He⁺ in a hard sphere with an electric field

In atomic units and without spin, H = ½p² − 2/r + 30z in the continuum ball r < 1, with ψ = 0 at its wall. Enclose E, the lowest level with L_z = 1. Levels are counted within that sector.

Bounds are rounded outwards (lower ones and floors down, upper ones up). Gaps come from the printed numbers.

Split off U = 30z, which is at least −30 in the ball. The rest separates, and local energies bound its first levels:
level | orbital | at least | with U = −30
1 | 2p | 6.30 | −23.70
2 | 3d | 13.31 | −16.69
3 | 4f | 21.36 | −8.64
4 | 3p | 25.07 | −4.93
5 | 5g | 30.58 | 0.58
6 | 4d | 37.25 | 7.25
7 | 6h | 40.98 | 10.98
8 | 5f | 50.52 | 20.52

Try f = r(1 − r)Y(1, 1), where Y(ℓ, m) are normalized spherical harmonics with Condon–Shortley signs.
  zY(1, 1) = r[(√5/5)Y(2, 1)], and ⟨r⟩ = 5/8.
With ⟨½p²⟩ = 21/2 and ⟨1/r⟩ = 7/4, E ≤ 10.5 − 3.5 ≤ 7.00, and the variance is 110.0. Temple's bound E ≥ ⟨H⟩ − variance/(ρ − ⟨H⟩) needs a floor ρ under level 2 but above ⟨H⟩, and −16.69 is too low.

To raise it, replace U by sU − 30(1 − s), so that every level rises with s. A floor ρ for one level then stays valid at larger s. There, each negative root of (H − ρ)v = μ(H − ρ)²v in a basis gives a floor ρ + 1/μ for one of the levels below (Lehmann). With 105 polynomials, and each s chosen beforehand from their Ritz values:
s | floor used | new floors, from level 1 | seconds, given the matrices
0.3 | 20.52 for level 8 | −15.49, −7.97, 0.26, 3.82, 9.56, 16.13, 19.98 | 0.006
0.4 | 19.98 for level 7 | −13.07, −5.20, 3.17, 6.63, 12.53, 19.04 | 0.006
0.6 | 19.04 for level 6 | −8.64, 0.12, 8.83, 12.13, 18.43 | 0.007
0.8 | 18.43 for level 5 | −4.63, 5.15, 14.23, 17.47 | 0.008
0.9 | 17.47 for level 4 | −2.75, 7.55, 16.83 | 0.007
1 | 16.83 for level 3 | −0.95, 9.89 | 0.006
With ρ = 9.89 as the floor for level 2, the single function f gives E ≥ 7.000 − 110.0/2.89 ≥ −32. Two orthogonal functions, each normalized, do better:
function | row of H | row of H² | coefficient
r(1 − r)Y(1, 1) | 7.00, 8.66 | 159.00, 207.85 | 5
r²(1 − r)Y(2, 1) | 8.66, 15.00 | 207.85, 558.76 | −2
That mixture has ⟨H⟩ ≈ 61.8/29 ≈ 2.13, ⟨H²⟩ ≈ 2053.04/29 ≈ 70.79 and variance 66.3, so −6.5 ≤ E ≤ 2.2.

Lehmann's lower bound is Temple's for the best mixture. Here it and Ritz's upper bound use polynomials in r, x, y and z that vanish at the wall, and Δ ≈ 10.8 is the distance to level 2.
degree | functions | Lehmann from 9.89 | Ritz | gap/Δ | seconds, given the matrices
2 | 1 | −32 | 8 | 3.7 | 0.005
3 | 3 | −3.6 | 1.5 | 0.47 | 0.004
4 | 6 | −1.20 | −0.33 | 0.081 | 0.005
5 | 10 | −0.97 | −0.83 | 0.013 | 0.004
6 | 15 | −0.948 | −0.931 | 0.0016 | 0.004
8 | 28 | −0.94301 | −0.94285 | 1.5e-5 | 0.005
10 | 45 | −0.9429200 | −0.9429165 | 3.2e-7 | 0.008
The first floor, −16.69, is below E itself.

The best function has ⟨z⟩ ≈ −0.410 (f has 0), and its largest weights are 0.4848 on Y(1, 1), 0.3942 on Y(2, 1), 0.1060 on Y(3, 1), 0.0139 on Y(4, 1) and 0.0010 on Y(5, 1) (uncertified).

Scaling the applied field:
factor | steps in s | level 2's floor before | after | lower | upper
0.1 | 1 | 10.31 | 13.27 | 6.2143 | 6.2144
0.3 | 2 | 4.31 | 13.03 | 5.5166 | 5.5167
0.7 | 4 | −7.69 | 11.67 | 2.4207 | 2.4208
1 | 6 | −16.69 | 9.89 | −0.9430 | −0.9429
1.3 | 6 | −25.69 | 7.51 | −4.8965 | −4.8964